Extinction rate of a population with threshold infection and erosion

Each site of an infinite chain is empty (0) or holds a particle (1). Strings of adjacent sites change as follows:
1 → 0 at rate 1
100 → 110, 001 → 011 and 101 → 111 at rate 0.5 each
10 → 00 and 01 → 00 at rate 1 each
Bound the gap α above the empty state: the supremum of the rates at which the mean particle number decays exponentially from every finite start.

Bounds are rounded outwards (lower ones down, upper ones up). Percentages come from the printed bounds.

Let [w] count the occurrences of a pattern w, with * for any site, and let a prime denote the expected rate of change. Empty sites can be eliminated, as in [10] = [1] − [11]. Then
[1]′ = −2[1] + [11] − 0.5[1*1] + 0.5[111]
[11]′ = [1] − 5[11] + 2[111]
[1*1]′ = [11] − 6[1*1] + [111] + [1**1] + [1111]
[111]′ = [11] + 0.5[1*1] − 6.5[111] + 2[1111]

Lower bounds. These equations need not close. It is enough to find a combination F, at least a multiple of the particle number, with F′ ≤ −γF in every finite configuration; then α ≥ γ.
- F = [1] has F′ = −2[1] + [11] − 0.5[1*1] + 0.5[111]. On the configurations 1, 11, 101, 111, 1001, 1011, 1101, 1111, −F′/F is 2.00, 1.50, 2.25, 1.33, 2.00, 1.83, 1.83, 1.25. In general −F′ − F = [01] + 0.5[101] ≥ 0, so α ≥ 1.
- F = 5[1] + 3[11] has F′ = −7[1] − 10[11] − 2.5[1*1] + 8.5[111]. On the configurations 1, 11, 101, 111, 1001, 1011, 1101, 1111, −F′/F is 1.40, 1.85, 1.65, 1.67, 1.40, 1.86, 1.86, 1.59. In general −F′ − 1.37F = 0.04[1] + 0.11[01] + 6[011] + 2.5[101] ≥ 0, so α ≥ 1.37.
- F = 15[1] + 6[11] − [1*1] + 5[111] = 14[1] + 7[11] + [001] + 4[111] has F′ = −24[1] − 11[11] + [1*1] − 14[111] − [1**1] + 9[1111]. On the configurations 1, 11, 101, 111, 1001, 1011, 1101, 1111, −F′/F is 1.60, 1.64, 1.62, 1.75, 1.63, 1.66, 1.66, 1.71. In general −F′ − 1.6F = 1.4[011] + 0.6[101] + 8[0111] + [1001] + [1011] + [1101] ≥ 0, so α ≥ 1.6.

Upper bounds. Ending the process once its particles span more than 3 sites only speeds the decay. The shapes 1, 11, 101, 111 then have the generator G = [[−4,1,0,0], [4,−5,0,1], [6,0,−7.5,0.5], [0,4,1,−6]]. The vector f = (11, 23, 14, 26) has −Gf = (21, 45, 26, 50) ≤ 1.96f, so α ≤ 1.96. Widths 2, 4, 6, 9, 12 with f optimized give 2.44, 1.752, 1.667, 1.65670, 1.65638 (the last in 4 s).

An F with F′ ≥ −γF likewise gives α ≤ γ. Linear programs over the patterns up to each length, verified in integers, give:
length | α ≥ | α ≤ | seconds
1 | 1.00 | 2.50 | 0.2
2 | 1.38 | 2.00 | 0.2
3 | 1.618 | 1.726 | 0.2
4 | 1.6537 | 1.676 | 0.3
5 | 1.65621 | 1.6628 | 0.4
6 | 1.65634 | 1.6585 | 0.7
8 | 1.65635 | 1.65658 | 17

So 1.65635 ≤ α ≤ 1.65638, a width of 0.0018% of the upper bound. Counts of single sites reach 60% of the upper bound.